Gap of a frustration-free condensate with 4 modes

N bosons with annihilators a, b, c, d have the Hamiltonian H/N, where H = B₁†B₁ + B₂†B₂ + B₃†B₃ + 2B₄†B₄ + B₅†B₅ + B₆†B₆ + B₇†B₇ and
B₁ = a² − 4bc
B₂ = ab − ac
B₃ = ac − 2bd
B₄ = ac − 2c²
B₅ = ad − 2b²
B₆ = bd − d²
B₇ = cd − d²
Bound the least nonzero level Δ as N → ∞.

All bounds are rounded outwards (lower ones down, upper ones up). The percentage width comes from the printed bounds.

H is a sum of positive terms hᵢⱼ, one for each pair of particles. On monomials in the creation operators it acts by differentiation, and is an integer matrix. Two particles: H = [[2,−4], [−8,16]] on a²,bc; H = [[1,−1,0,0,0,0], [−1,4,−2,−8,0,0], [0,−2,5,0,0,−2], [0,−4,0,16,0,0], [0,0,0,0,1,−2], [0,0,−1,0,−1,4]] on ab,ac,bd,c²,cd,d²; H = [[1,−4], [−2,8]] on ad,b². So a pair term has norm at most 18.297.

Upper bounds. A condensate φ on which every B vanishes has zero energy. Move one boson to an eigenvector of the weighted sum of ∇B∇Bᵀ/|φ|². That state is an eigenstate of H/N up to an error of order 1/√N, so each nonzero eigenvalue x is at least Δ. For example, by amplitudes a:b:c:d,
2:1:1:1 has [[20,−22,−18,0], [−22,41,8,−5], [−18,8,33,−5], [0,−5,−5,10]]/7, x(49x³ − 728x² + 2851x − 2860) = 0, so Δ ≤ 1.558.

Lower bounds. H² sums products of pair terms that coincide (≥ 0), share one particle (T) or are disjoint (R ≥ 0). If T + tR ≥ κH for n particles and some fixed t, averaging over the n-subsets of N particles gives T + tR(n − 3)/(N − 3) ≥ κH(N − 2)/(n − 2). For large N the left side is at most H², so Δ ≥ κ/(n − 2).

Lower bounds on Δ as n grows. Knabe's version uses only the n-particle gap ε and the pair term's norm, and the other columns are κ/(n − 2):
n | largest matrix | gap ε of H ≥ | Knabe (ε − 18.297)/(n − 2) | t = 0 | t = 1 | t = 100 | seconds
3 | 20 | 0.789 | none | fails (≈ −11) | fails (≈ −11) | fails (≈ −11) | 0.02
4 | 35 | 2.43 | none | fails (≈ −6.3) | fails (≈ −5.1) | 1.22 | 0.03
5 | 56 | 4.839 | none | fails (≈ −4.2) | fails (≈ −2.6) | 1.483 | 0.03
7 | 120 | 8.157 | none | fails (≈ −2.3) | fails (≈ −0.12) | 1.525 | 0.06
10 | 286 | 12.9 | none | fails (≈ −1.1) | 0.733 | 1.540 | 0.3

So 1.540 ≤ Δ ≤ 1.558, a width of 1.2% of the upper bound. A worst state (uncertified) at n = 10, t = 100 has mean composition 53:13:13:21%, against 57.1:14.3:14.3:14.3% for the best condensate above.